Blume–Capel model on the simple cubic lattice, with J₁, J₂, J₃, J₄ and D

The infinite simple cubic lattice consists of the integer points (x, y, z), with metric R² = x² + y² + z². Each site has a spin S = 0 or ±1, and H = Σ J SᵢSⱼ + Σ D Sᵢ², counting each pair once, with couplings labelled by symmetry class.

class | R² | example | pairs per site
1 | 1 | (0,0,0) to (1,0,0) | 3
2 | 2 | (0,0,0) to (1,1,0) | 6
3 | 3 | (0,0,0) to (1,1,1) | 4
4 | 4 | (0,0,0) to (2,0,0) | 3

Bound the ground-state energy per site, E₀, for (J₁, J₂, J₃, J₄, D) = (8, 1, 3, 6, 4), (−4, 1, 1, 1, 4) and (3, 1, 1, 1, 1).

With spatial averages Q = ⟨S²⟩ and C = ⟨SᵢSⱼ⟩, the energy per site is E = 3J₁C₁ + 6J₂C₂ + 4J₃C₃ + 3J₄C₄ + DQ. An inequality that holds in every state of a small cluster can be averaged over all the cluster's symmetry images. That makes it a linear constraint on these moments in any configuration, periodic or not. Below, a, b, c, … are the values on a cluster's sites, in order, and brackets give the classes of their pairs. Each step adds a constraint that the last optimum violates, and minimizes E again. The steps were picked from a wider search, with the final certificate known.

For (8, 1, 3, 6, 4), E = 4Q + 24C₁ + 6C₂ + 12C₃ + 18C₄. Term by term, E ≥ −60 at the moments (Q, C₁, C₂, C₃, C₄) = (0, −1, −1, −1, −1).
On the pair a (0,0,0), b (1,1,0) [in class 2], a² + b² + 2ab ≥ 0 in all 3² states, so L₁ = Q + C₂ ≥ 0. It was −1 at the last optimum; now linear programming gives E ≥ −56 at (1, −1, −1, −1, −1).
On the straight row a (0,0,0), b (1,0,0), c (2,0,0) [ab, bc in class 1; ac in 4], ab + ac + bc ≥ −1 in all 3³ states, so L₂ = 1 + 2C₁ + C₄ ≥ 0. It was −2; now E ≥ −32 at (1, 0, −1, −1, −1).
On (0,0,0), (2,0,0), (1,1,1) [ac, bc in 3; ab in 4], ab + ac + bc ≥ −1 in all 3³ states, so L₃ = 1 + 2C₃ + C₄ ≥ 0. It was −2; now E ≥ −20 at (1, −1, −1, −1, 1).
On (1,0,0), (0,1,0), (0,0,1) [all pairs in class 2], ab + ac + bc ≥ −1 in all 3³ states, so L₄ = 1 + 3C₂ ≥ 0. It was −2; now E ≥ −56/3 at (1/3, −1, −1/3, −1, 1).
On (0,0,0), (1,0,0), (0,1,0) [ab, ac in 1; bc in 2], 2a² + b² + c² + 3ab + 3ac + 2bc ≥ 0 in all 3³ states, so L₅ = 2Q + 3C₁ + C₂ ≥ 0. It was −8/3, but (1/3, −1/9, −1/3, −1/9, −7/9) still reaches −56/3.
On (0,0,0), (2,0,0), (1,1,0) [ac, bc in 2; ab in 4], a² + b² + 2ab + ac + bc ≥ 0 in all 3³ states, so L₆ = Q + C₂ + C₄ ≥ 0. It was −7/9; now E ≥ −52/3 at (2/3, −1/3, −1/3, −1/3, −1/3).
On the tetrahedron a (−1,0,0), b (1,0,0), c (0,−1,1), d (0,1,1), add these lines, whose means follow the arrows:
  a² + b² + c² + d² → 4Q
  2(ac + ad + bc + bd) → 8C₃
  2(ab + cd) → 4C₄
Over 3⁴ states the least sum is 0, so L₇ = Q + 2C₃ + C₄ ≥ 0. It was −1/3; now E ≥ −16 at (1, −5/9, −1/3, −5/9, 1/9).
On the centred square a (0,−1,0), b (−1,0,0), c (0,0,0), d (1,0,0), e (0,1,0), add:
  ac + bc + cd + ce → 4C₁
  ab + ad + be + de → 4C₂
  ae + bd → 2C₄
Over 3⁵ states the least sum is −2, so L₈ = 1 + 2C₁ + 2C₂ + C₄ ≥ 0. It was −2/3; now E ≥ −14 at (1, −2/3, 0, −2/3, 1/3).
The certificate is E + 14 = 9L₂ + 6L₇ + 3L₈ + 2(1 − Q), in which no term is negative. From above, a search of periodic cells suggests S = −1 where x + y − z ≡ 0, 1 mod 4; otherwise S = +1 (4-site cell). Per cell SᵢSⱼ sums to 0 over 12, 0 over 24, 0 over 16 and −12 over 12 pairs, and the moments are (1, 0, 0, 0, −1), so E₀ = −14.
Relative to the ordering energy (a uniformly random configuration’s energy minus this one’s), 8/3 + 14 = 50/3, the gap went 276%, 252%, 108%, 36%, 28%, 28%, 20%, 12%, 0, and dropping one constraint reopens it to 108% (L₂), 14% (L₇) or 12% (L₈). The simpler choice of S = −1 where x + y + z ≡ 0 mod 2; otherwise S = +1 (2-site cell) has moments (1, −1, 1, −1, 1), so the certificate's nonzero term is L₈ = 2, and it lies 3·2 = 6 above the lower bound.

For (−4, 1, 1, 1, 4), E = 4Q − 12C₁ + 6C₂ + 4C₃ + 3C₄. With L₁ to L₈, E ≥ −40/3 at (1/3, 1, −1/3, −1/6, 0).
On (0,0,0), (1,0,0) [in class 1], the integer N = a−b has ⟨N⟩ = 0 and ⟨N²⟩ = 2Q − 2C₁, so N(N−1) ≥ 0 gives L₉ = Q − C₁ ≥ 0. It was −2/3; now E ≥ −38/3 at (1, 1, −1/3, −1/6, −2/3).
On the sites of L₅, (2a−b−c)(2a−b−c−1) ≥ 0 gives L₁₀ = 3Q − 4C₁ + C₂ ≥ 0. It was −4/3; now E ≥ −26/3 at (1, 2/3, −1/3, −1/6, −2/3).
On a (0,−1,0), b (−1,0,0), c (0,0,0), d (1,0,0), e (0,1,0), f (0,0,1), add:
  2c² → 2Q
  −2(ac + bc + cd + ce + cf) → −10C₁
  ab + ad + af + be + bf + de + df + ef → 8C₂
  ae + bd → 2C₄
Over 3⁶ states the least sum is −2, so L₁₁ = 1 + Q − 5C₁ + 4C₂ + C₄ ≥ 0. It was −10/3; now E ≥ −57/11 at (1, 9/11, 3/11, −1, 1).
On the rectangle a (0,0,0), b (1,1,0), c (0,0,1), d (1,1,1) [ac, bd in 1; ab, cd in 2; ad, bc in 3], N = b+c−a−d has ⟨N⟩ = 0 and ⟨N²⟩ = 4Q − 4C₁ − 4C₂ + 4C₃, so N(N−1) ≥ 0 gives L₁₂ = Q − C₁ − C₂ + C₃ ≥ 0. It was −12/11; now E ≥ −3 at (1, 5/9, 4/9, 0, −1).
The certificate is E + 3 = L₇ + 2L₁₁ + 2L₁₂ + (1 − Q). Take S = −1 where z ≡ 0 mod 2; otherwise S = +1 (2-site cell). Per cell SᵢSⱼ sums to 2 over 6, −4 over 12, −8 over 8 and 6 over 6 pairs, and the moments are (1, 1/3, −1/3, −1, 1), so E₀ = −3.
Relative to the ordering energy, 8/3 + 3 = 17/3, the gap went 182%, 171%, 100%, 39%, 0, and dropping one constraint reopens it to 100% (L₁₁) or 39% (L₁₂). Dropping just L₇ costs nothing. The simpler choice of S = 0 everywhere has moments (0, 0, 0, 0, 0), so the certificate's nonzero terms are L₁₁ = 1 and 1 − Q = 1, and it lies 2·1 + 1 = 3 above the lower bound.

For (3, 1, 1, 1, 1), E = Q + 9C₁ + 6C₂ + 4C₃ + 3C₄. With L₁ to L₁₂, E ≥ −65/9 at (1, −5/9, −1/3, −8/9, 7/9).
On a (0,0,−1), b (1,0,−1), c (0,−1,0), d (1,−1,0), e (0,0,0), f (1,0,0), g (2,0,0), k (0,1,0), l (1,1,0), m (0,0,1), o (1,0,1), add:
  2(e² + f²) + a² + b² + c² + d² + k² + l² + m² + o² → 12Q
  4ef + 3(ae + bf + ce + df + ek + em + fl + fo) + 2(ab + cd + kl + mo) − 2fg → 34C₁
  3(af + be + cf + de + el + eo + fk + fm) + 2(ac + ak + bd + bl + cm + do + km + lo) − 2(bg + dg + gl + go) → 32C₂
  3(ad + al + bc + bk + co + dm + ko + lm) → 24C₃
  3(am + bo + ck + dl) − 2eg → 10C₄
  2(ao + bm + cl + dk) − 2(ag + cg + gk + gm) → 0, in a further class 5, with R² = 5
Over 3¹¹ states the least sum is −4, so L₁₃ = 2 + 6Q + 17C₁ + 16C₂ + 12C₃ + 5C₄ ≥ 0. It was −122/9; now E ≥ −31/9 at (1, −2/3, 0, 5/36, 1/3).
On the sites of L₁₃, add:
  ab + ae + bf + cd + ce + df + ef + ek + em + fl + fo + kl + mo − fg → 12C₁
  ac + af + ak + bd + be + bl + cf + cm + de + do + el + eo + fk + fm + km + lo − (bg + dg + gl + go) → 12C₂
  ad + al + bc + bk + co + dm + ko + lm → 8C₃
  am + bo + ck + dl − eg → 3C₄
  ao + bm + cl + dk − (ag + cg + gk + gm) → 0, in class 5
Over 3¹¹ states the least sum is −5, so L₁₄ = 5 + 12C₁ + 12C₂ + 8C₃ + 3C₄ ≥ 0. It was −8/9; now E ≥ −35/11 at (9/11, −6/11, 0, 7/44, 1/11).
On a cluster of 11 sites, optimized weights (not listed), checked on all 3¹¹ states, give L₁₅ = 1 + 28Q + 68C₁ + 68C₂ + 40C₃ + 15C₄ ≥ 0. It was −60/11; now E ≥ −40/13 at (12/13, −21/26, 15/26, −53/104, 8/13).
The certificate is E + 40/13 = (19/13)L₂ + (1/13)L₁₃ + (15/52)L₁₄ + (1/52)L₁₅. Take S = −1 where x + y + z ≡ 0 mod 2; otherwise S = +1 (2-site cell). Per cell SᵢSⱼ sums to −6 over 6, 12 over 12, −8 over 8 and 6 over 6 pairs, and the moments are (1, −1, 1, −1, 1), so −40/13 ≤ E₀ ≤ −3. The gap, (1/52)·4 = 1/13, comes from L₁₅ = 4. The search did not close it.
Relative to the ordering energy, 2/3 + 3 = 11/3, the gap went 115%, 12%, 5.0%, 2.1%, and dropping one constraint widens it to 62% (L₂), 3.4% (L₁₃), 5.0% (L₁₄) or 5.0% (L₁₅). The simpler choice of S = 0 everywhere has moments (0, 0, 0, 0, 0), so the certificate's nonzero terms are L₂ = 1, L₁₃ = 2, L₁₄ = 5 and L₁₅ = 1, and it lies (19/13)·1 + (1/13)·2 + (15/52)·5 + (1/52)·1 = 40/13 above the lower bound.

The searches whose results were kept took 1 s.